Diamagnetism and the Landau bound combined

A particle in the plane has H = Π² + V, where Π = p − A and ħ = 2m = 1. The field curl A is B = 8r², and V = 2r² − 1/(2r). Enclose its lowest energy E₀ over all angular momenta.

Bounds are rounded outwards (lower ones down, upper ones up). Gaps and percentages come from the rounded numbers as printed.

As [Π₁, Π₂] = iB, Π² − B is a square. By the diamagnetic inequality also Π² ≥ div W − W² for any radial field W, with div W = W′ + W/r. Mixing them in shares θ and 1 − θ gives H ≥ U = V + θB + (1 − θ)(div W − W²).

θ = 0 with W = r + 1/2 has
  U = 2r² − 1/(2r) + (−r² − r + 7/4 + 1/(2r)) = r² − r + 7/4
  U − 3/2 = r² − r + 1/4 = (r − 1/2)² ≥ 0
so E₀ ≥ 3/2 = 1.5.

θ = 1/4 with W = 5r/3 + 2/3 has
  U = 2r² − 1/(2r) + (1/4)·8r² + (3/4)(−25r²/9 − 20r/9 + 26/9 + 2/(3r)) = 23r²/12 − 5r/3 + 13/6
  U − 9/5 = 23r²/12 − 5r/3 + 11/30 = (23/12)(r − 10/23)² + 1/230 ≥ 0
so E₀ ≥ 9/5 = 1.8.

Upper bound. Take A azimuthal, of size 2r³. Radial states see the potential 4r⁶ + 2r² − 1/(2r). The state ψ = e^(−a²r²/2) has ⟨rⁿ⁺²⟩/⟨rⁿ⟩ = (n + 2)/(2a²) and ⟨r⟩ = √π/(2a), and kinetic energy a². So ⟨H⟩ = a² + 24/a⁶ + 2/a² − √π·a/2, which has a minimum near a = 1.83, and a = 7/4 gives E₀ ≤ 49/16 + 98304/117649 + 32/49 − 7√π/8 < 3.01.

So 1.80 ≤ E₀ ≤ 3.01, a gap of 31% of ⟨Π²⟩ (3.88). Numerically (uncertified) E₀ ≈ 2.895. On the same scale the lower bounds 1.50 and 1.80 miss it by 36% and 28%, and the upper by 3.0%.